A sum of squares for seven Pauli strings on three qubits

Each site has a spin ½ with Pauli matrices X, Y, Z, and a string is a product of these. Enclose the lowest eigenvalue E₀ of
  (a) H = Z₁ + Z₂ − Y₃ + Z₁Z₂ − X₁Z₃ − X₁Y₂Z₃ − Y₁X₂Y₃
  (b) H = −Z₁ − Z₂ − Y₃ − Z₁Z₂ − X₁Z₃ + X₁Y₂Z₃ + Y₁X₂Y₃
  (c) H = 2Z₁ − 2Z₂ + 2Y₃ + Z₁Z₂ − 2X₁Z₃ − X₁Y₂Z₃ − 2Y₁X₂Y₃

Bounds are rounded outwards (lower ones down, upper ones up). Unless stated otherwise, percentages come from the rounded numbers as printed.

(a) Giving each term its own lowest eigenvalue, E₀ ≥ −7. The aim is to write the energy as a constant plus squares A†A, whose means cannot be negative. In A†A, two strings with real coefficients leave a cross term only if they commute, and a relative factor i reverses that. Take
  A₁ = 5X₁ − 8Z₃ − 5iX₃ + iX₁Y₂X₃ − 3Y₁X₂
    A₁†A₁ = 124 − 80X₁Z₃ − 80Y₃ + 16X₁Y₂Y₃ + 48Y₁X₂Z₃ − 10X₁Y₂
  A₂ = 8 + 4Z₁ + 4Z₂ + 2Z₁Z₂ − 4X₁Y₂Z₃ − 5Y₁X₂Y₃ − 2Y₁X₂Z₃
    A₂² = 145 + 80Z₁ + 80Z₂ + 80Z₁Z₂ − 72X₁Y₂Z₃ − 80Y₁X₂Y₃ − 48Y₁X₂Z₃ − 20X₁Y₂Y₃
Let W = A₁†A₁ + A₂², and compare it with the energy term by term:
operator | coefficient in W | in 80H
Z₁ | 80 | 80
Z₂ | 80 | 80
Y₃ | −80 | −80
Z₁Z₂ | 80 | 80
X₁Z₃ | −80 | −80
X₁Y₂Z₃ | −72 | −80
Y₁X₂Y₃ | −80 | −80
X₁Y₂Y₃ | 16 − 20 = −4 | 0
Y₁X₂Z₃ | 48 − 48 = 0 | 0
X₁Y₂ | −10 | 0
1 | 124 + 145 = 269 | 0
So 80H = W − 269 − 8X₁Y₂Z₃ + 4X₁Y₂Y₃ + 10X₁Y₂. As ⟨W⟩ ≥ 0 and no string's mean exceeds 1 in size, E₀ ≥ (−269 − 8 − 4 − 10)/80 = −3.6375.

For an upper bound, take the state (unnormalized, with Z = 1 on ↑):
  |↑↑↑⟩ − i|↑↑↓⟩ − 3i|↑↓↑⟩ + 6|↑↓↓⟩ + 4|↓↑↑⟩ + 5i|↓↑↓⟩ − 3|↓↓↓⟩ on sites 1, 2 and 3, with ⟨Z₁⟩ = −3/97, ⟨Z₂⟩ = −11/97, ⟨Y₃⟩ = 74/97, ⟨X₁Z₃⟩ = 54/97, ⟨Z₁Z₂⟩ = −75/97, ⟨X₁Y₂Z₃⟩ = 42/97, ⟨Y₁X₂Y₃⟩ = 84/97
This gives ⟨H⟩ = −3/97 − 11/97 − 74/97 − 75/97 − 54/97 − 42/97 − 84/97 = −343/97 ≤ −3.5360.

Hence −3.6375 ≤ E₀ ≤ −3.5360, a gap of 2.9% of the trial energy's depth below the spectrum's mean (at 0). Numerically (uncertified) E₀ ≈ −3.5488, so the lower bound has 87% of the slack. Of the unrounded lower bound's slack in the ground state, in shares rounded to add up, the squares in turn hold 6%, 16%, and the leftover terms 78%.

(b) Term by term, E₀ ≥ −7. Take
  A₁ = 9Y₁X₂Y₃ + iY₁Z₂Y₃ − 3Z₁X₂X₃ − 9X₁Y₂Y₃
    A₁†A₁ = 172 + 18Y₂ − 54X₁Z₃ − 162Z₁Z₂ − 6X₁Y₂Z₃
  A₂ = 10 − 4Z₁ − 4Z₂ − X₁Z₃ + 3X₁Y₂Z₃ + 4Y₁X₂Y₃ + iY₁Z₂Z₃
    A₂†A₂ = 159 − 80Z₁ − 80Z₂ − 20X₁Z₃ + 60X₁Y₂Z₃ + 80Y₁X₂Y₃ + 34Z₁Z₂ − 6Y₂ − 8Z₁X₂X₃
  A₃ = X₁Y₂Z₃ + 10iY₁Z₂ + 3iZ₁Z₂X₃ − 12iY₁Z₂Y₃ − 3Z₁X₂X₃
    A₃†A₃ = 263 − 6Y₁X₂Y₃ + 24Z₁X₂X₃ − 240Y₃ − 72X₁Z₃ − 18Y₂ + 72X₁Y₂Z₃
Let W = 2A₁†A₁ + 3A₂†A₂ + A₃†A₃:
operator | in W | in 240H
Z₁ | 3·(−80) = −240 | −240
Z₂ | 3·(−80) = −240 | −240
Y₃ | −240 | −240
Z₁Z₂ | 2·(−162) + 3·34 = −222 | −240
X₁Z₃ | 2·(−54) + 3·(−20) − 72 = −240 | −240
X₁Y₂Z₃ | 2·(−6) + 3·60 + 72 = 240 | 240
Y₁X₂Y₃ | 3·80 − 6 = 234 | 240
Y₂ | 2·18 + 3·(−6) − 18 = 0 | 0
Z₁X₂X₃ | 3·(−8) + 24 = 0 | 0
1 | 2·172 + 3·159 + 263 = 1084 | 0
So 240H = W − 1084 − 18Z₁Z₂ + 6Y₁X₂Y₃. Thus E₀ ≥ (−1084 − 18 − 6)/240 = −277/60 ≥ −4.6167.

For an upper bound, take the state:
  7|↑↑↑⟩ + 6i|↑↑↓⟩ − i|↑↓↑⟩ + |↓↑↑⟩ − i|↓↑↓⟩ − 3i|↓↓↑⟩ + |↓↓↓⟩ on sites 1, 2 and 3, with ⟨Z₁⟩ = 37/49, ⟨Z₂⟩ = 38/49, ⟨Y₃⟩ = 44/49, ⟨X₁Z₃⟩ = 16/49, ⟨Z₁Z₂⟩ = 46/49, ⟨X₁Y₂Z₃⟩ = −16/49, ⟨Y₁X₂Y₃⟩ = −26/49
This gives ⟨H⟩ = −37/49 − 38/49 − 44/49 − 46/49 − 16/49 − 16/49 − 26/49 = −223/49 ≤ −4.5510.

Hence −4.6167 ≤ E₀ ≤ −4.5510, a gap of 1.4% of the trial energy's depth below the spectrum's mean (at 0). Numerically E₀ ≈ −4.5707, so the lower bound has 70% of the slack. The squares hold 13%, 30%, 15%, and the leftover terms 42%.

(c) Term by term, E₀ ≥ −12. Take
  A₁ = 2X₁Y₂Z₃ + 3iZ₁X₂ − 4iY₁X₂X₃ + 6Y₁X₂Z₃
    A₁†A₁ = 65 + 16Z₁Z₂Y₃ + 24Z₁Z₂ − 36X₁Z₃ + 48Y₃
  A₂ = Z₁Z₂ + iX₂ − 2iX₃ − 4iX₁X₂Z₃ − 4Y₁X₂Z₃
    A₂†A₂ = 38 − 2Z₁Y₂ − 8X₁Y₂Z₃ − 4X₂X₃ − 8X₁Z₃ − 16Y₁X₂Y₃ + 32Z₁
  A₃ = Z₁Z₂ − iX₂ − 2iX₃ − 4iY₁Y₂Z₃ − 4Y₁X₂Z₃
    A₃†A₃ = 38 + 2Z₁Y₂ − 8X₁Y₂Z₃ + 4X₂X₃ − 16Y₁X₂Y₃ − 32Z₂
Let W = 2A₁†A₁ + 3A₂†A₂ + 3A₃†A₃:
operator | in W | in 48H
Z₁ | 3·32 = 96 | 96
Z₂ | 3·(−32) = −96 | −96
Y₃ | 2·48 = 96 | 96
Z₁Z₂ | 2·24 = 48 | 48
X₁Z₃ | 2·(−36) + 3·(−8) = −96 | −96
X₁Y₂Z₃ | 3·(−8) + 3·(−8) = −48 | −48
Y₁X₂Y₃ | 3·(−16) + 3·(−16) = −96 | −96
Z₁Z₂Y₃ | 2·16 = 32 | 0
Z₁Y₂ | 3·(−2) + 3·2 = 0 | 0
X₂X₃ | 3·(−4) + 3·4 = 0 | 0
1 | 2·65 + 3·38 + 3·38 = 358 | 0
So 48H = W − 358 − 32Z₁Z₂Y₃. Thus E₀ ≥ (−358 − 32)/48 = −65/8 = −8.125.

For an upper bound, take the state:
  |↑↑↑⟩ + i|↑↑↓⟩ + 2i|↑↓↑⟩ + |↑↓↓⟩ + 6|↓↑↑⟩ − 6i|↓↑↓⟩ + i|↓↓↑⟩ on sites 1, 2 and 3, with ⟨Z₁⟩ = −33/40, ⟨Z₂⟩ = 17/20, ⟨Y₃⟩ = ⟨Z₁Z₂⟩ = −37/40, ⟨X₁Z₃⟩ = 7/20, ⟨X₁Y₂Z₃⟩ = 7/40, ⟨Y₁X₂Y₃⟩ = 19/40
This gives ⟨H⟩ = 2·(−33/40) − 2·(17/20) + 2·(−37/40) − 37/40 − 2·(7/20) − 7/40 − 2·(19/40) = −7.95.

Hence −8.125 ≤ E₀ ≤ −7.95, a gap of 2.2% of the trial energy's depth below the spectrum's mean (at 0). Numerically E₀ ≈ −7.9720, so the lower bound has 87% of the slack. The squares hold 27%, 18%, 47%, and the leftover terms 8%.